The Neumann gap of a polyomino of 15 squares

· A · · ·
· B C D E
F G H I ·
J K L M ·
N · O · ·

With ∂ψ/∂n = 0 on the boundary of these 15 unit squares, the continuum −∇² has λ₁ = 0. Bound λ₂. Where does the comparison with a graph lose?

Bounds are rounded outwards (lower ones down, upper ones up). Widths come from the printed bounds.

Let m be the mean of ψ on a square. Over adjacent pairs, Σ(m − m′)² ≤ ∫|∇ψ|², and the variance within the squares is at most ∫|∇ψ|²/π². Adding the variances between and within them gives 1/λ₂ ≤ 1/a + 1/π², where a is the gap of the squares' graph Laplacian.

Dropping BG, DI, JK, KL and LM leaves a tree. Join every pair of squares by its path. By Cauchy–Schwarz, 15/a is at most the largest total length of the paths through one link.

link | smaller side | sizes | each side's summed distances to it | total length
GH | FGJKN | 5, 10 | 7, 17 | 5×10 + 10×7 + 5×17 = 205
CH | ABCDE | 5, 10 | 6, 18 | 5×10 + 10×6 + 5×18 = 200
FG | FJN | 3, 12 | 3, 28 | 3×12 + 12×3 + 3×28 = 156
FJ | JN | 2, 13 | 1, 40 | 2×13 + 13×1 + 2×40 = 119
BC | AB | 2, 13 | 1, 31 | 2×13 + 13×1 + 2×31 = 101
CD | DE | 2, 13 | 1, 31 | 2×13 + 13×1 + 2×31 = 101
HI | IM | 2, 13 | 1, 26 | 2×13 + 13×1 + 2×26 = 91
HL | LO | 2, 13 | 1, 26 | 2×13 + 13×1 + 2×26 = 91
JN | N | 1, 14 | 0, 53 | 14 + 53 = 67
AB | A | 1, 14 | 0, 44 | 14 + 44 = 58
DE | E | 1, 14 | 0, 44 | 14 + 44 = 58
IM | M | 1, 14 | 0, 39 | 14 + 39 = 53
LO | O | 1, 14 | 0, 39 | 14 + 39 = 53
GK | K | 1, 14 | 0, 33 | 14 + 33 = 47

So a ≥ 3/41 and λ₂ ≥ 0.0726. The full Laplacian has the diagonal (1, 3, 3, 3, 1, 2, 4, 4, 3, 3, 3, 4, 2, 1, 1). With 0.33 taken off it, the pivots are 0.670, 1.18, 1.82, 2.12, 0.198, 1.67, 1.48, 0.266, −29.1, 2.05, 2.09, 3.57, 1.41, 0.0031, 0.347. Only I's is negative, so a > 0.33 and λ₂ ≥ 0.319. From above, try a bilinear ψ with these corner values:

  ·  −4  −4   ·   ·   ·
  ·  −3  −4 −11 −18 −21
 12   5  −2  −9 −15 −21
 15  11   3  −5  −8   ·
 21  17   3  −2  −6   ·
 23  24   1   2   ·   ·

Summed from A to O, ∫|∇ψ|² = (4 + 282 + 318 + 292 + 144 + 312 + 520 + 460 + 312 + 312 + 816 + 276 + 112 + 160 + 66)/6 = 731, ∫ψ² = (508 + 168 + 1680 + 6466 + 12726 + 4314 + 910 + 610 + 3234 + 9372 + 3000 + 138 + 1048 + 16330 + 60)/36 = 5047/3 and ∫ψ = 1/2. Without its mean, ψ gives λ₂ ≤ 0.435. On triangles of diameter h, Crouzeix–Raviart elements with Liu's correction, and conforming linear ones, give these lower and upper bounds:

h | edges | lower | upper | width/upper | time
1 | 101 | 0.358 | 0.435 | 18% | 9 ms
1/2 | 382 | 0.378 | 0.408 | 7.4% | 20 ms
1/4 | 1484 | 0.386 | 0.398 | 3.0% | 40 ms
1/8 | 5848 | 0.3898 | 0.3941 | 1.1% | 0.3 s (also bounding λ₃ to λ₆)

Test each step on an accurate normalized trial state, of energy 0.3919 (uncertified). Its Σ(m − m′)² is 0.327, which is 83% of that energy. Its means carry 97.0% of the norm, and their Rayleigh quotient on the graph is 0.337, against a ≈ 0.331. The largest jumps in m are 0.20 at KL, 0.19 at JK, 0.18 at GH and 0.17 at FG.